Lowest level of an octomino with attractive walls

A B C · ·
D E F G H

In the union of these 8 unit squares, a particle has the energy ∫|∇ψ|² + ∮αψ², so that ∂ψ/∂n + αψ = 0 on the boundary. Here α = −2 on every wall. Bound the lowest eigenvalue λ, in the continuum. Also bound s = ∫ψ² over the walls with α = −2, for the normalized ground state.

Bounds are rounded outwards (lower ones down, upper ones up). Gaps and the bounds on s come from the printed numbers.

A constant ψ gives λ ≤ (−2×14)/8 = −7/2. Along a straight run of squares, the energy per unit probability is at least the lowest level of an interval with the same length and end coefficients.

direction | runs | length | α at the ends | level ≥
along x | ABC | 3 | −2, −2 | −4.0388
along x | DEFGH | 5 | −2, −2 | −4.0008
along y | AD, BE, CF | 2 | −2, −2 | −4.2657
along y | G, H | 1 | −2, −2 | −5.7570

No square's two runs are cheaper than G's, so slicing gives λ ≥ −9.7578.

From above, try a piecewise bilinear ψ with these corner values:

 0  0  0  0  ·  ·
 0  0  0  0  2 17
 0  0  0  0  2 17

Summed over A to H, ∫|∇ψ|² = (0 + 0 + 0 + 0 + 0 + 0 + 24 + 1350)/6 = 229 and ∫ψ² = (0 + 0 + 0 + 0 + 0 + 0 + 48 + 3924)/36 = 331/3. The integral of ψ² is 1529/3 where α = −2. So λ ≤ −2371/331 ≤ −7.163.

Hersch's method gives each shared edge its own number p, and adds p∫ψ² over that edge to the energy on one side and −p∫ψ² on the other, which changes nothing in total. Each square then separates into intervals with these Robin coefficients at their ends (α at walls), and λ is at least the lowest square's level. The table gives each interval's two coefficients and its ground state, with rounded constants and coordinates measured within the square, and adds up the exact levels, each rounded down.

square | x ends: ground state | y ends: ground state | level ≥
A | (−2, −1.563): cosh(2.26(1−x) − 0.85) | (−1.045, −2): cosh(2.16y − 0.53) | −5.0933 − 4.6626 = −9.7559
B | (1.563, −2.133): cosh(2.14x + 0.93) | (−1.625, −2): cosh(2.27y − 0.90) | −4.5891 − 5.1659 = −9.7550
C | (2.133, −2): sinh(2.00x + 1.7) | (−2.004, −2): cosh(2.40(1−y) − 1.2) | −3.9904 − 5.7650 = −9.7554
D | (−2, −1.953): cosh(2.38(1−x) − 1.2) | (−2, 1.045): cosh(2.02(1−y) + 0.57) | −5.6658 − 4.0903 = −9.7561
E | (1.953, −2.388): cosh(2.39x + 1.1) | (−2, 1.625): cosh(2.01(1−y) + 1.1) | −5.7219 − 4.0306 = −9.7525
F | (2.388, −2.399): cosh(2.40x + 3.0) | (−2, 2.004): sinh(2.00(1−y) + 3.4) | −5.7557 − 3.9998 = −9.7555
G | (2.399, −2.006): sinh(2.00x + 1.2) | (−2, −2): cosh(2.40y − 1.2) | −3.9973 − 5.7570 = −9.7543
H | (2.006, −2): sinh(2.00x + 3.2) | (−2, −2): cosh(2.40y − 1.2) | −3.9996 − 5.7570 = −9.7566

Hence λ ≥ −9.7566, set by H. Subdividing tightens this. Each row below uses the optimal p on its grid for the lower bound, and Rayleigh–Ritz with piecewise biquadratic functions for the upper one. Graded parts grow as 1:3:5:… from both ends.

parts per side | numbers p | functions | lower | upper | gap/(−upper) | time
1 | 9 | 47 | −9.7565 | −9.6864 | 0.72% | 10 ms
2 equal | 50 | 157 | −9.7562 | −9.7462 | 0.10% | 20 ms
4 graded | 228 | 569 | −9.7560 | −9.7543 | 0.017% | 40 ms
8 graded | 968 | 2161 | −9.75597 | −9.75584 | 0.0013% | 0.1 s
16 graded | 3984 | 8417 | −9.755957 | −9.755946 | 0.00011% | 0.6 s

If α = −2 is changed to β, the old ground state shows that the new level is at most −9.755946 + (β + 2)s.

β | lower | upper | hence
−3 | −19.522 | −19.520 | s ≤ 9.77
−2.2 | −11.425 | −11.424 | s ≤ 8.35
−1.8 | −8.2224 | −8.2223 | s ≥ 7.66
−1 | −3.3625 | −3.3623 | s ≥ 6.39

The best biquadratic trial state has s = 8.00, with 50.0% along the right of H, 25.0% along the bottom of DEFGH, 25.0% along the top of GH, <0.1% along the right of C and <0.1% along the other two.